A copper complex with 5 nuclei, in a field

An electron spin 1/2 has H = 50 Sᶻ + Σ A S·I (model values, MHz) with 4 × ³¹P (I = 1/2, A = 1) and 1 × ⁶³Cu (I = 3/2, A = −30). Bound the lowest energy E at M = Sᶻ + Σ Iᶻ = 0 and 1.

Bounds are rounded outwards (lower ones down, upper ones up), and the pieces' minima and the coefficients in Hψ/ψ are rounded down. Gains and percentages come from the printed bounds.

A star of bonds has no sign problem, so by Perron–Frobenius each group's total spin K is maximal in the lowest state, K = (2, 3/2). Give each a piece A S·K + βSᶻ − μm, with m = Sᶻ + Kᶻ. These sum to H − μM if Σβ = 50 + μ, and then E ≥ μM + the sum of their minima. Their lower Breit–Rabi levels are −A/4 − μm − ½√(A²(K+½)² + 2Aβm + β²), or AK/2 ± β/2 − μm in the stretched states m = ±(K+½). With μ = 0, β = (50, 0) gives E ≥ −26.020 − 22.500 = −48.52 at every M.

Barta's bound is E ≥ min Hψ/ψ for any ψ > 0, with the off-diagonal elements made negative. View a group as 2K qubits with n up, and take ψ = Π zⁿ. To the diagonal energy, flip-flops add −Σ|A|z(2K − n)/2 with the electron up, and −Σ|A|n/(2z) with it down.

M = 0. The basis state Sᶻ = −1/2, Kᶻ = (2, −3/2) gives E ≤ −(50 + 1×2 + 30×3/2)/2 = −48.5. With μ = −0.49 the minima are:
  A = 1, β = 51.41, at m = 3/2: −0.25 + 0.735 − ½√(2.5² + 154.23 + 51.41²) ≥ −25.989
  A = −30, β = −1.9, at m = −2 (stretched): −22.5 + 0.95 − 0.98 ≥ −22.530
So E ≥ −25.989 − 22.530 = −48.519. With z = (25, 1), Hψ/ψ is at least:
  electron up, Σn = 3: −48.5 + 13n₁, least at (0, 3): −48.5
  electron down, Σn = 4: −46.5 − 0.52n₁, least at (4, 0): −48.58
So E ≥ −48.58 by Barta. Diagonalizing 8 states certifies [−48.5188885, −48.5188884], with ⟨Kᶻ⟩ ≈ (2.00, −1.50).

M = 1. The basis state Sᶻ = −1/2, Kᶻ = (2, −1/2) gives E ≤ −(50 + 1×2 + 30×1/2)/2 = −33.5. With μ = 8.85 the minima are:
  A = 1, β = 6.85, at m = 3/2: −0.25 − 13.275 − ½√(2.5² + 20.55 + 6.85²) ≥ −17.819
  A = −30, β = 52, at m = 0: 7.5 − ½√(60² + 52²) ≥ −32.199
So E ≥ −17.819 − 32.199 + 8.85 = −41.168. With z = (28.73, 1.991), Hψ/ψ is at least:
  electron up, Σn = 4: −100.555 + 14.865n₁ + 14.865n₂, least at (4, 0): −41.095
  electron down, Σn = 5: −46.5 − 0.518n₁ + 7.466n₂, least at (4, 1): −41.106
So E ≥ −41.106 by Barta. Diagonalizing 7 states certifies [−41.0651, −41.0650], with ⟨Kᶻ⟩ ≈ (2.00, −0.58).

Each bound's distance from the upper end of E's enclosure, relative to that end's gain below the basis state. The last two bounds optimize a log ψ that is quadratic in the n's:
M | gain | pieces | Barta | quadratic, lower | quadratic, upper
0 | 0.0188884 | 0.59% | 324% | −48.5188885 (<0.01%) | −48.5188884 (<0.01%)
1 | 7.565 | 1.4% | 0.54% | −41.0712 (0.082%) | −41.0650 (<0.01%)